Which solvable potential comes closest to the soft-core Coulomb potential in five dimensions?

In the continuum in five dimensions, H = −½∇² + V(r) in atomic units, with V(r) = −1/√(r² + 900). With n radial nodes, bound the levels (n = 0, ℓ = 0), (n = 0, ℓ = 1), (n = 1, ℓ = 1) and (n = 2, ℓ = 0) by pointwise comparison with solvable potentials. Errors, in brackets, are relative to the binding energy.

Bounds are rounded outwards (lower ones down, upper ones up). Errors and the gap come from the printed numbers.

Let U be V plus the centrifugal term. If U − W ≥ c everywhere, min–max puts each level above c plus W's level, and U − W ≤ c puts it below. Each c is proved in interval arithmetic, for rounded parameters. Only some of the forms tried are listed. On each side the last is the best, leaving aside any that barely improves on a simpler one. Errors are measured from the middle of the node count's interval.

For n = 0, ℓ = 0, U = −1/√(r² + 900) + 1/r², and a validated node count gives −0.0212329 < E < −0.0212328.
- The Coulomb form, W = ½[s(s − 1)/r² − b/r], has the level ½[−b²/(2n + 2s)²]. With s = 2 and b = 0.383: W = 1/r² − 0.1915/r and U − W ≥ −0.01819, tightest at r ≈ 21. Adding ½[−(0.383/4)²] ≈ −0.00458 gives E ≥ −0.0228 (7.4%).
- The Pöschl–Teller form, W = ½[α²s(s − 1)/sinh²(αr) − α²b(b + 1) sech²(αr)], has the level ½[−α²(b − s − 2n)²] if b > s + 2n. With α = 0.029, s = 1.98 and b = 6.22: W = 0.0008159382/sinh²(0.029r) − 0.0188839822 sech²(0.029r) and U − W ≥ −0.0137092, tightest at r ≈ 13 and 31. Adding ½[−(0.029·4.24)²] ≈ −0.0075596 gives E ≥ −0.021269 (0.17%).
- From below, the search found no gain from moving s away from 2 in the Coulomb form.
- The oscillator form, W = ½[s(s − 1)/r² + b²r²], has the level ½[b(4n + 2s + 1)]. With s = 2 and b = 0.00416: W = 1/r² + 0.0000086528r² and U − W ≤ −0.031011, tightest at r ≈ 24. Adding ½[0.00416·5] ≈ 0.010400 gives E ≤ −0.02061 (2.9%).
- Pöschl–Teller, with α = 0.019, s = 2 and b = 12.8: W = 0.000361/sinh²(0.019r) − 0.03188352 sech²(0.019r) and U − W ≤ 0.000162, tightest at r ≈ 24. Adding ½[−(0.019·10.8)²] ≈ −0.021054 gives E ≤ −0.02089 (1.6%).
- The trigonometric Rosen–Morse form, W = ½[s(s − 1)α²/sin²(αr) − bα cot(αr)], has the level ½[−b²/(2n + 2s)² + α²(n + s)²] inside a wall at π/α. With α = 0.039, s = 2.77 and b = 0.507: W = 0.00372865545/sin²(0.039r) − 0.0098865 cot(0.039r) and U − W ≤ −0.022659, tightest at r ≈ 14 and 32. Adding ½[0.10803² − (0.507/5.54)²] ≈ 0.001648 gives E ≤ −0.02101 (1.0%).
The gap is 1.2%. This is how far the two best curves lie from U:
r | 9.5 | 16 | 24 | 33 | 44
probability inside r | 2% | 16% | 52% | 84% | 98%
Pöschl–Teller, below | 0.000049 | 0.000012 | 0.000024 | 0.000004 | 0.000215
trigonometric Rosen–Morse, above | 0.001027 | 0.000037 | 0.000104 | 0.000007 | 0.000856

For n = 0, ℓ = 1, U = −1/√(r² + 900) + 3/r², and a validated node count gives −0.0175345 < E < −0.0175344.
- Coulomb, with s = 3 and b = 0.64: W = 3/r² − 0.32/r and U − W ≥ −0.01295, tightest at r ≈ 28. Adding ½[−(0.64/6)²] ≈ −0.00569 gives E ≥ −0.0187 (6.6%).
- Pöschl–Teller, with α = 0.026, s = 2.9 and b = 7.03: W = 0.00186238/sinh²(0.026r) − 0.0190804042 sech²(0.026r) and U − W ≥ −0.0118092, tightest at r ≈ 21 and 38. Adding ½[−(0.026·4.13)²] ≈ −0.0057652 gives E ≥ −0.017575 (0.23%).
- Oscillator, with s = 3 and b = 0.00346: W = 3/r² + 0.0000059858r² and U − W ≤ −0.028927, tightest at r ≈ 32. Adding ½[0.00346·7] ≈ 0.012110 gives E ≤ −0.01681 (4.1%).
- Kratzer, with s = 5.66 and b = 2.1: W = 13.1878/r² − 1.05/r and U − W ≤ 0.000139, tightest at r ≈ 28. Adding ½[−(2.1/11.32)²] ≈ −0.017207 gives E ≤ −0.01706 (2.7%).
- Trigonometric Rosen–Morse, with α = 0.024, s = 4.16 and b = 0.971: W = 0.0037859328/sin²(0.024r) − 0.011652 cot(0.024r) and U − W ≤ −0.015607, tightest at r ≈ 20 and 40. Adding ½[0.09984² − (0.971/8.32)²] ≈ −0.001826 gives E ≤ −0.01743 (0.60%).

For n = 1, ℓ = 1, U = −1/√(r² + 900) + 3/r², and a validated node count gives −0.012916 < E < −0.012915.
- Coulomb, with s = 3 and b = 0.893: W = 3/r² − 0.4465/r and U − W ≥ −0.00894, tightest at r ≈ 36. Adding ½[−(0.893/8)²] ≈ −0.00623 gives E ≥ −0.0152 (18%).
- Pöschl–Teller, with α = 0.023, s = 2.87 and b = 8.28: W = 0.00141954505/sinh²(0.023r) − 0.0203237568 sech²(0.023r) and U − W ≥ −0.00995, tightest at r ≈ 18 and 56. Adding ½[−(0.023·3.41)²] ≈ −0.003076 gives E ≥ −0.01303 (0.89%).
- Pöschl–Teller, with α = 0.014, s = 3 and b = 16: W = 0.000588/sinh²(0.014r) − 0.026656 sech²(0.014r) and U − W ≤ 0.00005, tightest at r ≈ 45 and ∞. Adding ½[−(0.014·11)²] ≈ −0.01186 gives E ≤ −0.0118 (8.6%).
- Kratzer, with s = 5.82 and b = 2.16: W = 14.0262/r² − 1.08/r and U − W ≤ 0.000185, tightest at r ≈ 32 and 190. Adding ½[−(2.16/13.64)²] ≈ −0.012539 gives E ≤ −0.01235 (4.4%).
- Trigonometric Rosen–Morse, with α = 0.016, s = 4.46 and b = 1.25: W = 0.0019752448/sin²(0.016r) − 0.01 cot(0.016r) and U − W ≤ −0.010015, tightest at r ≈ 19 and 59. Adding ½[0.08736² − (1.25/10.92)²] ≈ −0.002736 gives E ≤ −0.01275 (1.3%).

For n = 2, ℓ = 0, U = −1/√(r² + 900) + 1/r², and a validated node count gives −0.011494 < E < −0.011493.
- Coulomb, with s = 2 and b = 0.893: W = 1/r² − 0.4465/r and U − W ≥ −0.00894, tightest at r ≈ 36. Adding ½[−(0.893/8)²] ≈ −0.00623 gives E ≥ −0.0152 (32%).
- Pöschl–Teller, with α = 0.022, s = 1.9 and b = 9.04: W = 0.00041382/sinh²(0.022r) − 0.0219643072 sech²(0.022r) and U − W ≥ −0.009338, tightest at r ≈ 13 and 66. Adding ½[−(0.022·3.14)²] ≈ −0.002386 gives E ≥ −0.01173 (2.1%).
- Pöschl–Teller, with α = 0.013, s = 2 and b = 16.9: W = 0.000169/sinh²(0.013r) − 0.025562095 sech²(0.013r) and U − W ≤ 0.00012, tightest at r ≈ 49 and ∞. Adding ½[−(0.013·10.9)²] ≈ −0.01004 gives E ≤ −0.0099 (14%).
- Kratzer, with s = 5.4 and b = 2.15: W = 11.88/r² − 1.075/r and U − W ≤ 0.00018, tightest at r ≈ 31 and 200. Adding ½[−(2.15/14.8)²] ≈ −0.01055 gives E ≤ −0.0103 (10%).
- Trigonometric Rosen–Morse, with α = 0.016, s = 3.59 and b = 1.11: W = 0.0011901568/sin²(0.016r) − 0.00888 cot(0.016r) and U − W ≤ −0.010097, tightest at r ≈ 16 and 70. Adding ½[0.08944² − (1.11/11.18)²] ≈ −0.000929 gives E ≤ −0.01102 (4.1%).

By these comparisons, the step from (n = 1, ℓ = 1) up to (n = 2, ℓ = 0) is between 0.00102 and 0.00201, which proves their order.